Handy–Bessis bounds for the potential −3x⁶ − 20x⁴ − 15x² on −1 < x < 1

A particle is held in −1 < x < 1 by hard walls, where ψ = 0. It has H = ½p² + V, with V = −3x⁶ − 20x⁴ − 15x² and ħ = m = 1. Bound the lowest level, E₀.

Bounds, including derived ones, are rounded outwards (lower ones down, upper ones up). Widths and widening factors come from the printed numbers.

The lowest state has no node, so μₜ = ∫xᵗψ dx are the moments of a positive measure. For a test function h, (H − E)h = R with
  R = −0.5h″ + (−3x⁶ − 20x⁴ − 15x² − E)h.
At E = E₀, ∫Rψ dx = −σh(−1) − σh(1), where σ = 0.5|ψ′| at x = 1. Taking h = xᵗ for even t gives
  −3μₜ₊₆ − 20μₜ₊₄ − 15μₜ₊₂ − Eμₜ − 0.5t(t − 1)μₜ₋₂ + 2σ = 0
With μ₀ = 1, in terms of E, μ₂, μ₄ and μ₆,
  σ = 0.5E + 7.5μ₂ + 10μ₄ + 1.5μ₆
  μ₈ = (−1 + E + 15μ₂ − Eμ₂ + 5μ₄ − 17μ₆)/3
  μ₁₀ = (20 − 17E − 273μ₂ + 20Eμ₂ − 40μ₄ − 3Eμ₄ + 304μ₆)/9
  μ₁₂ = (−355 + 304E + 4920μ₂ − 355Eμ₂ + 620μ₄ + 60Eμ₄ − 5288μ₆ − 9Eμ₆)/27
  μ₁₄ = (6200 − 5279E − 9E² − 85710μ₂ + 6065Eμ₂ + 9E²μ₂ − 10060μ₄ − 1110Eμ₄ + 91405μ₆ + 333Eμ₆)/81

Their Hankel matrix must be positive, also when weighted by 1 − x². For instance,
  μ₄μ₈ − μ₆² = (−μ₄ + Eμ₄ + 15μ₂μ₄ − Eμ₂μ₄ + 5μ₄² − 17μ₄μ₆ − 3μ₆²)/3 ≥ 0
Where that fails, some h has R > 0 and is not negative at a wall, which the integral above forbids at E₀. At E = −5.7,
  h = x⁸ − 3x⁶ + x⁴ + 0.83x² + 0.172
  h″ = 56x⁶ − 90x⁴ + 12x² + 1.66
  R = −3x¹⁴ − 11x¹² + 42x¹⁰ + 28.21x⁸ − 77.216x⁶ + 34.81x⁴ − 3.849x² + 0.1504
R is positive for −1 < x < 1, with minimum 0.019 at x ≈ ±0.774. As h > 0 too, the local energy E + R/h exceeds E, and E₀ > −5.7 (Barta).
At E = −4.75,
  h = −x¹² + 10x¹⁰ − 12.4x⁸ − 3.1x⁶ + 0.82x⁴ + 4.69x² + 0.9903
  h″ = −132x¹⁰ + 900x⁸ − 694.4x⁶ − 93x⁴ + 9.84x² + 9.38
  R = 3x¹⁸ − 10x¹⁶ − 147.8x¹⁴ + 102.55x¹² + 359.04x¹⁰ − 492.87x⁸ + 223.4041x⁶ − 39.761x⁴ + 2.503x² + 0.013925
R is positive for −1 < x < 1, with minimum 0.0038 at x ≈ ±0.763. Also h > 0, so E₀ > −4.75.
At E = −3.5,
  h = −x⁸ + 2.1x⁶ − 0.6x⁴ − 0.4x² − 0.096
  h″ = −56x⁶ + 63x⁴ − 7.2x² − 0.8
  R = 3x¹⁴ + 13.7x¹² − 25.2x¹⁰ − 21.8x⁸ + 52.638x⁶ − 25.68x⁴ + 3.64x² + 0.064
R is positive for −1 < x < 1, with minimum 0.016 at x ≈ ±0.602. Here h(1) = 0.004, and h changes sign just inside the walls. Kept only where h < 0, so that hR < 0, the test function is a trial state of energy below E, so E₀ < −3.5.
At E = −4.55,
  h = −x¹⁰ + 1.3x⁸ + 0.57x⁶ − 0.12x⁴ − 0.616x² − 0.1337
  h″ = −90x⁸ + 72.8x⁶ + 17.1x⁴ − 1.44x² − 1.232
  R = 3x¹⁶ + 16.1x¹⁴ − 12.71x¹² − 35.09x¹⁰ + 46.613x⁸ − 19.2854x⁶ + 2.818x⁴ − 0.0773x² + 0.007665
R is positive for −1 < x < 1, with minimum 0.0018 at x ≈ ±0.596. Here h(1) = 0.0003, and h changes sign just inside the walls, so E₀ < −4.55.
The table has the best bounds found as more moments are used, each with an exactly checked h. Diagonalization guides the search for E. The interval's width is relative to the first excitation energy, E₁ − E₀ ≈ 0.517.

moments up to | largest parity block | E₀ | width | seconds
x⁶ | 2 | ≥ −38.10 | — | 0.04
x⁸ | 3 | ≥ −22.59 | — | 0.05
x¹⁰ | 3 | [−7.83, 1.22] | 18 | 0.05
x¹² | 4 | [−6.45, −1.24] | 10 | 0.05
x¹⁴ | 4 | [−5.37, −3.81] | 3.0 | 0.06
x¹⁶ | 5 | [−4.78, −4.57] | 0.41 | 0.06
x²⁰ | 6 | [−4.646, −4.633] | 0.025 | 0.08
x²⁴ | 7 | [−4.63923, −4.63856] | 0.0013 | 0.09
x²⁸ | 8 | [−4.638948, −4.6389374] | 2.1×10⁻⁵ | 0.1
x³² | 9 | [−4.638941574, −4.638941537] | 7.2×10⁻⁸ | 0.2

With moments up to x¹⁶: leaving out the matrix weighted by 1 − x² widens the interval to [−5.57, −4.57], by a factor of 4.8.

Let E* be the lowest level for odd states. With test functions x h,
  R = −0.5h″ − x⁻¹h′ + (−3x⁶ − 20x⁴ − 15x² − E)h
  −3μₜ₊₆ − 20μₜ₊₄ − 15μₜ₊₂ − Eμₜ − 0.5t(t + 1)μₜ₋₂ + 2σ = 0
  σ = 0.5E + 7.5μ₂ + 10μ₄ + 1.5μ₆
  μ₈ = (−3 + E + 15μ₂ − Eμ₂ + 5μ₄ − 17μ₆)/3
  μ₁₀ = (60 − 17E − 285μ₂ + 20Eμ₂ − 40μ₄ − 3Eμ₄ + 304μ₆)/9
At E = −4.3,
  h = x⁸ − 1.94x⁶ + 0.4x⁴ + 0.233x² + 0.3072
  h′ = 8x⁷ − 11.64x⁵ + 1.6x³ + 0.466x
  h″ = 56x⁶ − 58.2x⁴ + 4.8x² + 0.466
  R = −3x¹⁴ − 14.18x¹² + 22.6x¹⁰ + 24.701x⁸ − 55.9236x⁶ + 32.821x⁴ − 7.6061x² + 0.62196
R is positive for −1 < x < 1, with minimum 0.0018 at x ≈ ±0.803. Also h > 0, so E* > −4.3.
At E = −4,
  h = −x¹⁰ − x⁸ + 4.14x⁶ + 0.5x⁴ − 1.52x² − 1.1196
  h′ = −10x⁹ − 8x⁷ + 24.84x⁵ + 2x³ − 3.04x
  h″ = −90x⁸ − 56x⁶ + 124.2x⁴ + 6x² − 3.04
  R = 3x¹⁶ + 23x¹⁴ + 22.58x¹² − 73.3x¹⁰ − 16.54x⁸ + 78.8188x⁶ − 39.748x⁴ + 5.714x² + 0.0816
R is positive for −1 < x < 1, with minimum 0.0081 at x ≈ ±0.619. Here h(1) = 0.0004, and h changes sign just inside the walls, so E* < −4.
Moments up to x³² put E* in [−4.121615345, −4.121615314], and E* − E₀ in [0.517326192, 0.517326260].